The total spin of the ground state of a Heisenberg magnet on a graph of seven sites and 14 bonds

Site i has spin sᵢ and spin vector Sᵢ (ħ = 1). How large can the total spin of a ground state be, and how much does a larger spin cost?
  (a) H = 3S₁·S₂ + 2S₁·S₃ + 2S₁·S₄ + S₁·S₅ + 2S₂·S₃ + 2S₂·S₄ + S₂·S₅ + 3S₃·S₄ + S₃·S₅ + S₃·S₆ + S₄·S₅ + S₄·S₆ + 3S₅·S₇ + 3S₆·S₇, with all spins 1/2
  (b) H = −S₁·S₂ + 2S₁·S₃ + 2S₁·S₄ + 2S₁·S₅ + 2S₂·S₃ + 2S₂·S₄ + 2S₂·S₅ − S₃·S₄ + 2S₃·S₅ − S₃·S₆ + 2S₄·S₅ − S₄·S₆ + S₅·S₇ + S₆·S₇, with all spins 1/2

Bounds are rounded outwards (lower ones down, upper ones up). Percentages come from the rounded numbers as printed.

(a) First take the state with
  S₅ + S₆ (spin 1) and S₇ coupled to spin 1/2 up, with scalar product −1 and ⟨S₅ᶻ⟩ = ⟨S₆ᶻ⟩ = 1/3, ⟨S₇ᶻ⟩ = −1/6
  the singlets S₁·S₂ = S₃·S₄ = −3/4
In a group of sites at its largest spin p, Sᵢ acts as sᵢ/p times the group's spin, and an inner bond gives sᵢsⱼ. The moments follow from a rule: if spins p and q are coupled to total spin S with Sᶻ = S, the first has the mean z component [S(S+1) + p(p+1) − q(q+1)]/(2S + 2). A bond between separate factors of the state gives ⟨Sᵢᶻ⟩⟨Sⱼᶻ⟩. This gives ⟨H⟩ = 3·(−3/4) + 3·(−3/4) + 3·(−1/2) + 3·(−1/2) = −15/2 = −7.5.

If the spins of two groups of sites add up to p ≥ q, the scalar product of their spin vectors is at least −q(p + 1). Over all pairs of a group with total spin S, Σ Sᵢ·Sⱼ = [S(S+1) − Σ sᵢ(sᵢ+1)]/2. Two groups of sites whose spins add up to p and q have, at total spin S, a scalar product of at least [S(S+1) − p(p+1) − q(q+1)]/2. When a block's field μ equals one of its allowed values of S, S(S+1)/2 − μS is least there. A multiplet of spin 3/2 or more has a member with Σᵢ Sᵢᶻ ≥ 3/2. On it, write H as the sum of the left sides in
  S₁·S₂ − (S₁ + S₂)ᶻ ≥ (2 − 2·(3/4))/2 − 1 = −3/4
  (1/2)S₅·S₇ ≥ −(1/2)·(1/2)·(3/2) = −3/8
  S₅·S₇ − (S₅ + S₇)ᶻ ≥ −3/4
  (3/2)[S₆·S₇ − (S₆ + S₇)ᶻ] ≥ (3/2)[(2 − 2·(3/4))/2 − 1] = −9/8
  (5/6)S₇·(S₅ + S₆) ≥ −(5/6)·(1/2)·2 = −5/6
  (2/3)[S₇·(S₅ + S₆) − (3/2)(S₅ + S₆ + S₇)ᶻ] ≥ (2/3)[(15/4 − 3/4 − 2)/2 − 9/4] = −7/6
  S₁·S₂ + S₁·S₃ + S₁·S₄ + S₂·S₃ + S₂·S₄ + S₃·S₄ − (S₁ + S₂ + S₃ + S₄)ᶻ ≥ (2 − 4·(3/4))/2 − 1 = −3/2
  S₁·S₂ + S₁·S₃ + S₁·S₄ + S₁·S₅ + S₂·S₃ + S₂·S₄ + S₂·S₅ + S₃·S₄ + S₃·S₅ + S₄·S₅ − (3/2)(S₁ + S₂ + S₃ + S₄ + S₅)ᶻ ≥ (15/4 − 5·(3/4))/2 − 9/4 = −9/4
  (1/3)[S₃·S₄ + S₃·S₆ + S₄·S₆] ≥ (1/3)(3/4 − 3·(3/4))/2 = −1/4
  (2/3)[S₃·S₄ + S₃·S₆ + S₄·S₆ − (3/2)(S₃ + S₄ + S₆)ᶻ] ≥ (2/3)[(15/4 − 3·(3/4))/2 − 9/4] = −1
  (7/2)Σᵢ Sᵢᶻ ≥ 21/4
The shared terms add up: 1 + 1 + 1 = 3 for S₁·S₂; −1 − 1 − 1·(3/2) + 7/2 = 0 for S₁ᶻ, S₂ᶻ; 1/2 + 1 + 5/6 + 2/3 = 3 for S₅·S₇; −1 − (2/3)·(3/2) − 1·(3/2) + 7/2 = 0 for S₅ᶻ; −1 − 3/2 − (2/3)·(3/2) + 7/2 = 0 for S₇ᶻ; 3/2 + 5/6 + 2/3 = 3 for S₆·S₇; −3/2 − (2/3)·(3/2) − (2/3)·(3/2) + 7/2 = 0 for S₆ᶻ; 1 + 1 = 2 for S₁·S₃, S₁·S₄, S₂·S₃, S₂·S₄; 1 + 1 + 1/3 + 2/3 = 3 for S₃·S₄; −1 − 1·(3/2) − (2/3)·(3/2) + 7/2 = 0 for S₃ᶻ, S₄ᶻ; 1/3 + 2/3 = 1 for S₃·S₆, S₄·S₆. So its energy is at least −19/4 = −4.75.

Every ground state therefore has spin 1/2, and reaching spin 3/2 costs at least −19/4 + 15/2 = 11/4 = 2.75. Numerically (uncertified) the two energies are −7.500 and −4.249, so that is 85% of the true cost.

(b) First take 2a + 2b + 3c + 3d, where a = (1,3)(2,4)(5,7), b = (1,4)(2,3)(5,7), c = (1,3)(2,5)(6,7), d = (2,4)(3,5)(6,7) are products of singlets (↑↓ − ↓↑)/√2, with the free spin up. Between two of them, Sᵢ·Sⱼ is −3/4 or 3/4 times the overlap if their bonds link i to j in an odd or even number of steps, and otherwise 0. So
  ⟨a|H|a⟩ = (3/4)(−2 − 2 − 1) = −15/4
  ⟨a|b⟩ = 1/2, ⟨a|H|b⟩ = (3/8)(−1 − 2 − 2 − 2 − 2 − 1 − 1) = −33/8
  ⟨a|c⟩ = 1/4, ⟨a|H|c⟩ = (3/16)(−2 − 2 − 2 + 2 − 1 − 1 − 1) = −21/16
  ⟨a|d⟩ = −1/4, ⟨a|H|d⟩ = (−3/16)(−2 + 2 − 2 − 2 + 1 − 1 − 1) = 15/16
  ⟨b|H|b⟩ = (3/4)(−2 − 2 − 1) = −15/4
  ⟨b|c⟩ = 1/8, ⟨b|H|c⟩ = (3/32)(−1 − 2 − 2 − 2 − 2 − 2 − 2 − 1 + 2 − 1 + 2 − 1 − 1 − 1) = −21/16
  ⟨b|d⟩ = −1/8, ⟨b|H|d⟩ = (−3/32)(−1 − 2 − 2 + 2 − 2 − 2 + 2 − 1 − 2 + 1 − 2 + 1 − 1 − 1) = 15/16
  ⟨c|H|c⟩ = (3/4)(−2 − 2 − 1) = −15/4
  ⟨c|d⟩ = −1/4, ⟨c|H|d⟩ = (−3/16)(1 − 2 + 2 + 2 + 2 − 2 − 2 + 1 − 2 + 2 − 1) = −3/16
  ⟨d|H|d⟩ = (3/4)(−2 − 2 − 1) = −15/4
and ⟨H⟩ = [4·(−15/4) + 8·(−33/8) + 12·(−21/16) + 12·(15/16) + 4·(−15/4) + 12·(−21/16) + 12·(15/16) + 9·(−15/4) + 18·(−3/16) + 9·(−15/4)]/[4 + 8·(1/2) + 12·(1/4) + 12·(−1/4) + 4 + 12·(1/8) + 12·(−1/8) + 9 + 18·(−1/4) + 9] = −381/68 ≤ −5.6029.

A multiplet of spin 3/2 or more has a member with Σᵢ Sᵢᶻ ≥ 3/2. On it, write H as the sum of the left sides in
  3(−S₁·S₂) ≥ −3/4
  3(−S₃·S₄) ≥ −3/4
  −S₃·S₆ ≥ −1/4
  −S₄·S₆ ≥ −1/4
  S₅·S₇ ≥ −(1/2)·(3/2) = −3/4
  S₆·S₇ − (S₆ + S₇)ᶻ ≥ −3/4
  (4/3)[S₁·S₂ + S₁·S₃ + S₁·S₄ + S₁·S₅ + S₂·S₃ + S₂·S₄ + S₂·S₅ + S₃·S₄ + S₃·S₅ + S₄·S₅] ≥ (4/3)(3/4 − 5·(3/4))/2 = −2
  (2/3)[S₁·S₂ + S₁·S₃ + S₁·S₄ + S₁·S₅ + S₂·S₃ + S₂·S₄ + S₂·S₅ + S₃·S₄ + S₃·S₅ + S₄·S₅ − (3/2)(S₁ + S₂ + S₃ + S₄ + S₅)ᶻ] ≥ (2/3)[(15/4 − 5·(3/4))/2 − 9/4] = −3/2
  Σᵢ Sᵢᶻ ≥ 3/2
Here −3 + 4/3 + 2/3 = −1 for S₁·S₂, S₃·S₄; −1 + 1 = 0 for S₆ᶻ, S₇ᶻ; 4/3 + 2/3 = 2 for S₁·S₃, S₁·S₄, S₁·S₅, S₂·S₃, S₂·S₄, S₂·S₅, S₃·S₅, S₄·S₅; −(2/3)·(3/2) + 1 = 0 for S₁ᶻ, S₂ᶻ, S₃ᶻ, S₄ᶻ, S₅ᶻ. So its energy is at least −11/2 = −5.5.

Every ground state therefore has spin 1/2, and reaching spin 3/2 costs at least −11/2 + 381/68 = 7/68 ≥ 0.1029. Numerically the two energies are −5.752 and −4.752, so that is 10% of the true cost.